Pair creation of bosons on a graph of six sites and seven bonds

The a are boson annihilation operators. Enclose the lowest eigenvalue E₀ of
  (a) H = 12a₁†a₁ + 12a₂†a₂ + 7a₃†a₃ + 7a₄†a₄ + 7a₅†a₅ + 12a₆†a₆ + (2a₁a₂ + 3a₁a₃ + a₂a₃ + a₂a₄ + a₃a₅ + 2a₄a₅ + a₄a₆ + h.c.)
  (b) H = 6a₁†a₁ + 6a₂†a₂ + 6a₃†a₃ + 6a₄†a₄ + 6a₅†a₅ + 6a₆†a₆ + (a₁a₂ + a₁a₃ + a₂a₃ + a₂a₄ + a₃a₅ + a₄a₅ + a₄a₆ + h.c.)
  (c) H = 9a₁†a₁ + 9a₂†a₂ + 9a₃†a₃ + 9a₄†a₄ + 9a₅†a₅ + 9a₆†a₆ + (2a₁a₂ + 2a₁a₃ + 2a₂a₃ + 2a₂a₄ + 2a₃a₅ + 2a₄a₅ + 2a₄a₆ + h.c.)

Bounds are rounded outwards (lower ones down, upper ones up). Percentages come from the rounded numbers as printed.

(a) Write |A|² for A†A, and share each pair term between the squares of its two sites:
  |11a₁ + a₂† + 2a₃†|² = 5 + 121a₁†a₁ + a₂†a₂ + 4a₃†a₃ + (11a₁a₂ + 22a₁a₃ + 2a₃†a₂ + h.c.)
  |2a₁† + 22a₂ + a₃† + a₄†|² = 6 + 4a₁†a₁ + 484a₂†a₂ + a₃†a₃ + a₄†a₄ + (44a₁a₂ + 2a₃†a₁ + 2a₄†a₁ + 22a₂a₃ + 22a₂a₄ + a₄†a₃ + h.c.)
  |2a₁† + a₂† + 12a₃ + a₅†|² = 6 + 4a₁†a₁ + a₂†a₂ + 144a₃†a₃ + a₅†a₅ + (2a₂†a₁ + 24a₁a₃ + 2a₅†a₁ + 12a₂a₃ + a₅†a₂ + 12a₃a₅ + h.c.)
  |a₂† + 12a₄ + 2a₅† + a₆†|² = 6 + a₂†a₂ + 144a₄†a₄ + 4a₅†a₅ + a₆†a₆ + (12a₂a₄ + 2a₅†a₂ + a₆†a₂ + 24a₄a₅ + 12a₄a₆ + 2a₆†a₅ + h.c.)
  |a₃† + 2a₄† + 12a₅|² = 5 + a₃†a₃ + 4a₄†a₄ + 144a₅†a₅ + (2a₄†a₃ + 12a₃a₅ + 24a₄a₅ + h.c.)
  |a₄† + 22a₆|² = 1 + a₄†a₄ + 484a₆†a₆ + (22a₄a₆ + h.c.)
Subtracting these from H with weights 1/11, 1/44, 1/24, 1/24, 1/24, 1/44 leaves R, where
  264R = −349 + 196a₁†a₁ + 218a₂†a₂ + 151a₃†a₃ + 208a₄†a₄ + 209a₅†a₅ + 253a₆†a₆ − (22a₂†a₁ + 12a₃†a₁ + 12a₄†a₁ + 22a₅†a₁ + 48a₃†a₂ + 33a₅†a₂ + 11a₆†a₂ + 28a₄†a₃ + 22a₆†a₅ + h.c.).
Its quadratic part is diagonally dominant, hence nonnegative, so E₀ ≥ −349/264 ≥ −1.3220.

For an upper bound, take (15 − a₁†a₂† − 2a₁†a₃† − a₂†a₃† − a₂†a₄† − a₃†a₅† − 2a₄†a₅† − a₄†a₆†)|0⟩. With amplitudes v₀ and vᵢⱼ, pair couplings g and frequencies ω, the energy is 2v₀Σ gᵢⱼvᵢⱼ + Σ (ωᵢ + ωⱼ)vᵢⱼ² over the squared norm. So ⟨H⟩ = [30·(−16) + 24 + 19·4 + 19 + 19 + 14 + 14·4 + 19]/238 = −253/238 ≤ −1.0630.

Hence −1.3220 ≤ E₀ ≤ −1.0630, a gap of 24% of the trial energy's depth below the vacuum (at 0). Numerically (uncertified) E₀ ≈ −1.2051, so the upper bound has 55% of the slack.

(b) Take
  |10a₁ + a₂† + a₃†|² = 2 + 100a₁†a₁ + a₂†a₂ + a₃†a₃ + (10a₁a₂ + 10a₁a₃ + a₃†a₂ + h.c.)
  |a₁† + 10a₂ + a₃† + a₄†|² = 3 + a₁†a₁ + 100a₂†a₂ + a₃†a₃ + a₄†a₄ + (10a₁a₂ + a₃†a₁ + a₄†a₁ + 10a₂a₃ + 10a₂a₄ + a₄†a₃ + h.c.)
  |a₁† + a₂† + 10a₃ + a₅†|² = 3 + a₁†a₁ + a₂†a₂ + 100a₃†a₃ + a₅†a₅ + (a₂†a₁ + 10a₁a₃ + a₅†a₁ + 10a₂a₃ + a₅†a₂ + 10a₃a₅ + h.c.)
  |a₂† + 10a₄ + a₅† + a₆†|² = 3 + a₂†a₂ + 100a₄†a₄ + a₅†a₅ + a₆†a₆ + (10a₂a₄ + a₅†a₂ + a₆†a₂ + 10a₄a₅ + 10a₄a₆ + a₆†a₅ + h.c.)
  |a₃† + a₄† + 10a₅|² = 2 + a₃†a₃ + a₄†a₄ + 100a₅†a₅ + (a₄†a₃ + 10a₃a₅ + 10a₄a₅ + h.c.)
  |a₄† + 10a₆|² = 1 + a₄†a₄ + 100a₆†a₆ + (10a₄a₆ + h.c.)
Subtracting these from H with weights 1/20, 1/20, 1/20, 1/20, 1/20, 1/20 leaves R, where
  20R = −14 + 18a₁†a₁ + 17a₂†a₂ + 17a₃†a₃ + 17a₄†a₄ + 18a₅†a₅ + 19a₆†a₆ − (a₂†a₁ + a₃†a₁ + a₄†a₁ + a₅†a₁ + a₃†a₂ + 2a₅†a₂ + a₆†a₂ + 2a₄†a₃ + a₆†a₅ + h.c.).
Its quadratic part is diagonally dominant, hence nonnegative, so E₀ ≥ −7/10 = −0.7.

For an upper bound, take (12 − a₁†a₂† − a₁†a₃† − a₂†a₃† − a₂†a₄† − a₃†a₅† − a₄†a₅† − a₄†a₆†)|0⟩. So ⟨H⟩ = [24·(−7) + 12 + 12 + 12 + 12 + 12 + 12 + 12]/151 = −84/151 ≤ −0.5562.

Hence −0.7 ≤ E₀ ≤ −0.5562, a gap of 26% of the trial energy's depth below the vacuum (at 0). Numerically E₀ ≈ −0.6041, so the lower bound has 67% of the slack.

(c) Take
  |8a₁ + a₂† + a₃†|² = 2 + 64a₁†a₁ + a₂†a₂ + a₃†a₃ + (8a₁a₂ + 8a₁a₃ + a₃†a₂ + h.c.)
  |a₁† + 8a₂ + a₃† + a₄†|² = 3 + a₁†a₁ + 64a₂†a₂ + a₃†a₃ + a₄†a₄ + (8a₁a₂ + a₃†a₁ + a₄†a₁ + 8a₂a₃ + 8a₂a₄ + a₄†a₃ + h.c.)
  |a₁† + a₂† + 8a₃ + a₅†|² = 3 + a₁†a₁ + a₂†a₂ + 64a₃†a₃ + a₅†a₅ + (a₂†a₁ + 8a₁a₃ + a₅†a₁ + 8a₂a₃ + a₅†a₂ + 8a₃a₅ + h.c.)
  |a₂† + 8a₄ + a₅† + a₆†|² = 3 + a₂†a₂ + 64a₄†a₄ + a₅†a₅ + a₆†a₆ + (8a₂a₄ + a₅†a₂ + a₆†a₂ + 8a₄a₅ + 8a₄a₆ + a₆†a₅ + h.c.)
  |a₃† + a₄† + 8a₅|² = 2 + a₃†a₃ + a₄†a₄ + 64a₅†a₅ + (a₄†a₃ + 8a₃a₅ + 8a₄a₅ + h.c.)
  |a₄† + 8a₆|² = 1 + a₄†a₄ + 64a₆†a₆ + (8a₄a₆ + h.c.)
Subtracting these from H with weights 1/8, 1/8, 1/8, 1/8, 1/8, 1/8 leaves R, where
  8R = −14 + 6a₁†a₁ + 5a₂†a₂ + 5a₃†a₃ + 5a₄†a₄ + 6a₅†a₅ + 7a₆†a₆ − (a₂†a₁ + a₃†a₁ + a₄†a₁ + a₅†a₁ + a₃†a₂ + 2a₅†a₂ + a₆†a₂ + 2a₄†a₃ + a₆†a₅ + h.c.).
Its quadratic part is diagonally dominant, hence nonnegative, so E₀ ≥ −7/4 = −1.75.

For an upper bound, take (10 − a₁†a₂† − a₁†a₃† − a₂†a₃† − a₂†a₄† − a₃†a₅† − a₄†a₅† − a₄†a₆†)|0⟩. So ⟨H⟩ = [20·(−14) + 18 + 18 + 18 + 18 + 18 + 18 + 18]/107 = −154/107 ≤ −1.4392.

Hence −1.75 ≤ E₀ ≤ −1.4392, a gap of 22% of the trial energy's depth below the vacuum (at 0). Numerically E₀ ≈ −1.6614, so the upper bound has 71% of the slack.